A strict-correlation bound on the ground state of three electrons hopping on 11 sites in a row

A finite lattice model has three spin-polarized electrons, at most one per site. The sites are at A 0, B 1, C 2, D 3, E 4, F 5, G 6, H 7, J 8, K 9, L 10. The Coulomb pair energy 60/r is rounded to w = 60, 30, 20, 15, 12, 10, 9, 8, 7, 6 at distances r = 1, 2, 3, 4, 5, 6, 7, 8, 9, 10. A trap 3r² around F gives the rounded site energies v = A 75, B 48, C 27, D 12, E 3, F 0, G 3, H 12, J 27, K 48, L 75. With n_i counting the particles on site i, the Hamiltonian is Ĥ = T + Σ v_i n_i + W, where W is the total repulsion and T hops with amplitude −t = −15 along the bonds AB, BC, CD, DE, EF, FG, GH, HJ, JK, KL. E₀ is its lowest eigenvalue.

Bounds are rounded outwards (lower ones down, upper ones up). Gaps come from the printed numbers.

The pair energies are
   B  C  D  E  F  G  H  J  K  L
A 60 30 20 15 12 10  9  8  7  6
B    60 30 20 15 12 10  9  8  7
C       60 30 20 15 12 10  9  8
D          60 30 20 15 12 10  9
E             60 30 20 15 12 10
F                60 30 20 15 12
G                   60 30 20 15
H                      60 30 20
J                         60 30
K                            60

Upper bounds. Without hopping, the best configuration (list of occupied sites) is DFH, with repulsion 30 + 15 + 30 = 75 and site energy 24, so E₀ ≤ 99. A trial vector from diagonalizing 165 states gives E₀ ≤ 42.18, with ⟨n⟩ = A 0.01, B 0.13, C 0.45, D 0.37, E 0.27, F 0.55, G 0.27, H 0.37, J 0.45, K 0.13, L 0.01 (rounding makes them total 3.01). Gaps are relative to the 56.82 that hopping gains.

Lower bounds. For any potential u, Ĥ = (T + Σ (v_i + u_i) n_i) + (W − Σ u_i n_i). The first part describes free fermions, and is at least the sum of its lowest filled levels, which are rounded down here. The second is classical, and is at least its minimum over the 165 configurations.
1. Take u = 0. The filled levels sum to −23.49 − 10.87 + 0.86 = −33.50. The classical minimum is 30, at AFL. So E₀ ≥ −3.50 (gap 80%).
2. Take u = −v, which leaves bare hopping. The filled levels sum to −28.98 − 25.99 − 21.22 = −76.19. The classical minimum is 75 + 24 = 99, at DFH. So E₀ ≥ 22.81 (gap 34%).
3. Take the mean field of the trial occupations, Σ_{j≠i} w_ij ⟨n_j⟩, rounded and shifted: u = (0, 14, 14, 32, 45, 27, 45, 32, 14, 14, 0). The filled levels sum to 10.85 + 20.41 + 23.98 = 55.24. The classical minimum is 62 − 104 = −42, at BEG (tied with EGK). So E₀ ≥ 13.24 (gap 51%).
4. Maximize over u, which is Kohn–Sham theory with the strictly correlated functional, and round: u = (0, 7, 19, 31, 43, 43, 43, 31, 19, 7, 0). The filled levels sum to 16.16 + 21.04 + 28.45 = 65.65. The classical minimum is 55 − 86 = −31, at AEG (tied with 10 others). So E₀ ≥ 34.65 (gap 13%).

Before u is rounded, mixtures of the free ground states and of the classical minima share one density, A 0.01, B 0.14, C 0.41, D 0.40, E 0.31, F 0.46, G 0.31, H 0.40, J 0.41, K 0.14, L 0.01 (uncertified). The determinant of the filled levels is itself a trial state, with energy at most 45.1. The gap of 7.53 has two sources: the trial vector lies 1.97 above step 4's sum of levels and 5.56 above its classical minimum. Eight of the vector's likeliest configurations are
configuration | repulsion W | Σu | W − Σu above its minimum | probability
CFJ | 20 + 10 + 20 = 50 | 81 | 0 | 0.107
CFH | 20 + 12 + 30 = 62 | 93 | 0 | 0.099
DFJ | 30 + 12 + 20 = 62 | 93 | 0 | 0.099
DFH | 30 + 15 + 30 = 75 | 105 | 1 | 0.079
CEH | 30 + 12 + 20 = 62 | 93 | 0 | 0.057
DGJ | 20 + 12 + 30 = 62 | 93 | 0 | 0.057
CEJ | 30 + 10 + 15 = 55 | 81 | 5 | 0.041
CGJ | 15 + 10 + 30 = 55 | 81 | 5 | 0.041

Changing the hopping, with u optimized anew and each gap relative to that hopping's gain:
t | E₀ ≥, with u = 0 | E₀ ≥, best u | E₀ ≤ | gap
1 | 35.7 | 97.24 | 97.98 | 73%
3 | 33.9 | 89.75 | 92.65 | 46%
10 | 15.3 | 58.30 | 64.80 | 19%
15 | −3.5 | 34.65 | 42.18 | 13%
30 | −68.3 | −38.69 | −29.51 | 7.1%
100 | −409.0 | −389.60 | −379.39 | 2.1%